A moment bootstrap for the periodic Anderson model on the simple cubic lattice at n = 5/3

Spin-½ electrons move on an infinite three-dimensional lattice. Each site i also has a second orbital, labelled i′. The bond vectors, in the lattice basis, are (1,0,0), (0,1,0), (0,0,1). Each site has six bonds.

  H = −Σ_bonds t T_ij + Σ_sites [U₂ d_i′ − v T_ii′],

with T_ij = Σ_σ (c†_iσ c_jσ + h.c.), n_i = n_i↑ + n_i↓ and d_i = n_i↑ n_i↓. Here t = 1, U₂ = 6 and v = 1. There are n = 5/3 electrons per site, and e is the ground-state energy per site. Which families of operators raise the lower bound on e most?

Bounds on e are rounded outwards (lower ones down, upper ones up). Gaps and percentages come from the rounded bounds.

For any operators O_a, the matrix ⟨O_a† O_b⟩ is positive semidefinite. The expectation values (moments) of a ground state averaged over the symmetries of H obey this. So the least energy of all symmetric moments that do, and that have the given density, is a lower bound, which a sum of squares certifies. Sites are named by position, so 100 is the site at (1,0,0). The equations of motion
  [c↑(111), H] = −[c↑(011) + c↑(101) + c↑(110) + c↑(111′) + c↑(112) + c↑(121) + c↑(211)],
  [c↑(000′), H] = −c↑(000) + 6 n↓(000′) c↑(000′)
suggest which O to try.

Positive density matrices on single bonds, kept throughout, give e ≥ −6.1934. At that optimum the amplitudes g = ⟨c†_i↑ c_j↑⟩ around the unprimed orbital of a site, with j = i′ included, have Σg² = 6 × 0.4854² + 0.0962² ≈ 1.423, above Pauli's limit ⟨n↑⟩(1 − ⟨n↑⟩) = 0.499 × 0.501 ≈ 0.250. Operators are taken from windows: those of radius 0 and 1, counted in bonds, around the sites 000 001 hold 2 and 12 sites. Taking as O every c_i and c†_i in the largest window gives −3.0865. That optimum has Σg² = 6 × 0.1637² + 0.2804² ≈ 0.239. The orbital is empty, spin up, spin down or doubly occupied with probabilities 0.246, 0.263, 0.263 and 0.228, for which Cauchy–Schwarz allows 0.263(√0.246 + √0.228)² ≈ 0.249. Adding all on-site c†cc gives −2.9553.

Upper bounds come from trial states. Uncorrelated sites, filled at random so as to minimize just the on-site terms, have energy about −1.3685. A Hartree–Fock state (local spins up to 0.25 per orbital, a net spin of 0.23 per site) gives e ≤ −2.5753. Separate rods holding 1/2 of the bonds, in matrix-product states of bond dimension 50, give e ≤ −2.2181. A gap is the distance from a lower bound to −2.5753, relative to the energy −1.3685 + 2.5753 = 1.2068 gained over the uncorrelated sites.

Each round now tries every remaining family and keeps the best. One-site operators fill the window of radius 1, and the others that of radius 0, which has 1 bond. Here a pair i, j is a bond; ñ_i = n_i − 1; b_iσ = (2n_i,−σ − 1)c_iσ; S is the spin. Adjoints and all spin components are included, and an index may be primed. A ground state also has ⟨[H, O]⟩ = 0, which is tried for number-conserving O of low degree whose equation needs no new moments. Each entry is the rise of the rounded lower bound, in percent of the distance 0.3800 from −2.9553 to the upper bound, and 0 stands for anything under 0.05.
family | new moments at first | round 1 | round 2 | round 3
{n_i, n_i², S_i S_i′, c†_i c_i′, S_i, c†_i c_j} | 256 | 0 | 0 | 0
{c_i c_i, c_i c_j} | 67 | 0 | 0 | 0
ñ_i c_j | 156 | 0 | 0.1 | 0.1
S_i c_j | 188 | 0.2 | 0.4 | kept
c†_i c_j c_j | 156 | 0 | 0.1 | 0
S_i S_j | 0 | 0 | 0 | 0
ñ_i ñ_j | 0 | 0 | 0 | 0
{c†_i b_j, b†_i b_j} | 0 | 0 | 0 | 0
S_i b_j | 188 | 0.2 | 0.3 | 0.5
ñ_i b_j | 156 | 0 | 0.1 | 0
⟨[H, O]⟩ = 0 | 0 | 0.3 | kept | kept

In the ladder each row adds to those above it. The last columns are some uncertified means at one optimum. Sums and limits use their unrounded values.
added | moments | largest matrix | seconds for this solve alone | lower bound | gap | d_i′ | T_ii′ | T_ij | Σg² | its Cauchy–Schwarz limit
bonds only | 512 | 36 | 0.5 | −6.1934 | 300% | 0.003 | 0.385 | 1.942 | 1.423 | 0.250
c_i | 527 | 36 | 0.7 | −3.0865 | 42% | 0.000 | 1.122 | 0.655 | 0.239 | 0.249
on-site c†cc | 802 | 120 | 2 | −2.9553 | 31% | 0.006 | 0.904 | 0.695 | 0.232 | 0.250
⟨[H, O]⟩ = 0 | 802 | 120 | 2 | −2.9542 | 31% | 0.006 | 0.920 | 0.689 | 0.231 | 0.250
S_i c_j | 990 | 128 | 2 | −2.9528 | 31% | 0.006 | 0.925 | 0.688 | 0.231 | 0.250
S_i b_j | 1162 | 136 | 3 | −2.9509 | 31% | 0.006 | 0.929 | 0.686 | 0.230 | 0.250
all the others at once | 2197 | 160 | 10 | −2.9505 | 31% | 0.006 | 0.929 | 0.686 | 0.230 | 0.250
A spin with six neighbours has Σ_j S_i·S_j ≥ −2. In the row 'bonds only', the unprimed orbital of a site holds a spin with probability 0.500, which allows −1.000, yet the sum is −2.121. The later rows respect this to 0.01 on that orbital.

From the bound −2.9509 after round 3, leaving out c_i costs 1.9842; on-site c†cc costs 0.0875; S_i c_j costs 0.0020; ⟨[H, O]⟩ = 0 costs 0.0020; S_i b_j costs 0.0019.

The gap 0.3752 of the best bound splits among the terms of H by the difference of their uncertified means:
term | coefficient per site | mean in the bound | in the best trial state | part of the gap
d_i′ | 6 | 0.0060 | 0.0154 | 0.056
T_ii′ | −1 | 0.9291 | 0.9562 | −0.027
T_ij | −3 | 0.6857 | 0.5705 | 0.346

Result: −2.9505 ≤ e ≤ −2.5753, a gap of 31%.